The saturation field of the spin-3/2 XXZ chain with single-ion anisotropy and biquadratic exchange

Each site n ∈ ℤ has a spin Sₙ of length 3/2 (ħ = 1), and

H = H₀ − h Sᶻ_total, with H₀ = Σₙ [SˣₙSˣₙ₊₁ + SʸₙSʸₙ₊₁ + 2 SᶻₙSᶻₙ₊₁ − 0.25 (Sᶻₙ)² − 0.2 (Sₙ·Sₙ₊₁)²].

Bracket h_sat, the least h at which the polarized state is a ground state.

Bounds and percentage ranges are rounded outwards (lower ends down, upper ends up). Excesses come from the printed numbers.

The polarized state has ⟨H₀⟩ = 2 × 9/4 − 0.25 × 9/4 − 0.2 × 81/16 = 2.925 per site. A magnon (one spin lowered by a step) of momentum k costs h + T(k), with T(k) = −4.6 + 2.1 cos k.

With u = cos k, h + T = h + 2.1u − 4.6. This is h − 2.5 at k = 0 and h − 6.7 at k = π. Over all k, the largest root in h occurs at k = π. Below it a magnon lowers the energy, so h_sat ≥ h₁ = 6.7, where h + T = 2.1(u + 1).

N magnons that change H₀ by E prove h_sat ≥ −E/N. A site named twice is lowered twice. On Bloch sums of the magnon pairs S₁S₁, S₁S₂, S₁S₃ and S₁S₄ with momentum 0, H₀ changes by [[−12.1, 2.2√3, 0, 0], [2.2√3, −8.3, 2.1, 0], [0, 2.1, −9.2, 2.1], [0, 0, 2.1, −9.2]], with lowest level at most −14.7368, so h_sat ≥ 7.3684, above h₁. Each row below limits the span from the first magnon to the last, in sites, which cramps the larger N.

N | greatest span | states | momentum | mean span | h_sat ≥ | above h₁?
2 | 48 | 49 | 0 | 0.5 | 7.3735 | yes
3 | 24 | 325 | π | 1.1 | 7.3792 | yes
4 | 12 | 454 | 0 | 6.4 | 7.3460 | yes
5 | 8 | 478 | π | 4.9 | 7.3434 | yes
6 | 6 | 392 | 0 | 4.3 | 7.2552 | yes

The three magnons favour S₁S₁S₁ (42%), S₁S₁S₂ (14%) and S₁S₂S₂ (14%), with the rest spread over other configurations.

From above, H is the sum of the translates of

K = Sˣ₁Sˣ₂ + Sʸ₁Sʸ₂ + 2 Sᶻ₁Sᶻ₂ − (1/8) [(Sᶻ₁)² + (Sᶻ₂)²] − (1/5) (S₁·S₂)² − h[(1/2) (Sᶻ₁ + Sᶻ₂)],

whose polarized state lies below all its states with 1, 2, 3 and 4 magnons beyond h ≈ 6.700, 7.8145, 7.541 and 3.907 respectively (no larger number needs more than the highest of these), so h_sat ≤ 7.815. Longer runs of sites, and added terms that cancel between translates, give these upper bounds:

cluster | equal shares | best terms added | excess over 7.3792 | time
S₁S₂ | 7.815 | 7.815 | 5.9% | 0.07 s
S₁S₂S₃ | 10.118 | 7.578 | 2.7% | 0.1 s
S₁…S₄ | 9.387 | 7.498 | 1.6% | 0.3 s

So 7.3792 ≤ h_sat ≤ 7.498, which exceeds h₁ by 10.1 to 12.0%. The lower bound comes from the row with N = 3 and greatest span 24, and the upper from the row S₁…S₄, by separate certificates that are not printed.

With coupling g on (Sₙ·Sₙ₊₁)², and 2, 3 and 4 magnons kept within spans of only 32, 16 and 10 sites, which can understate or hide their binding:

g | h₁ | reached at | from 2 to 4 magnons | best upper bound on S₁…S₄
−0.1 | 7.6 | k = π | not needed | 7.6001
−0.3 | 5.8 | k = π | 7.6761 (N = 3) | 7.7863
−0.4 | 4.9 | k = π | 8.0284 (N = 3) | 8.1170
−0.6 | 3.1 | k = π | 8.7684 (N = 3) | 8.8301
−0.8 | 2.5 | k = 0 | 9.5236 (N = 3) | 9.5712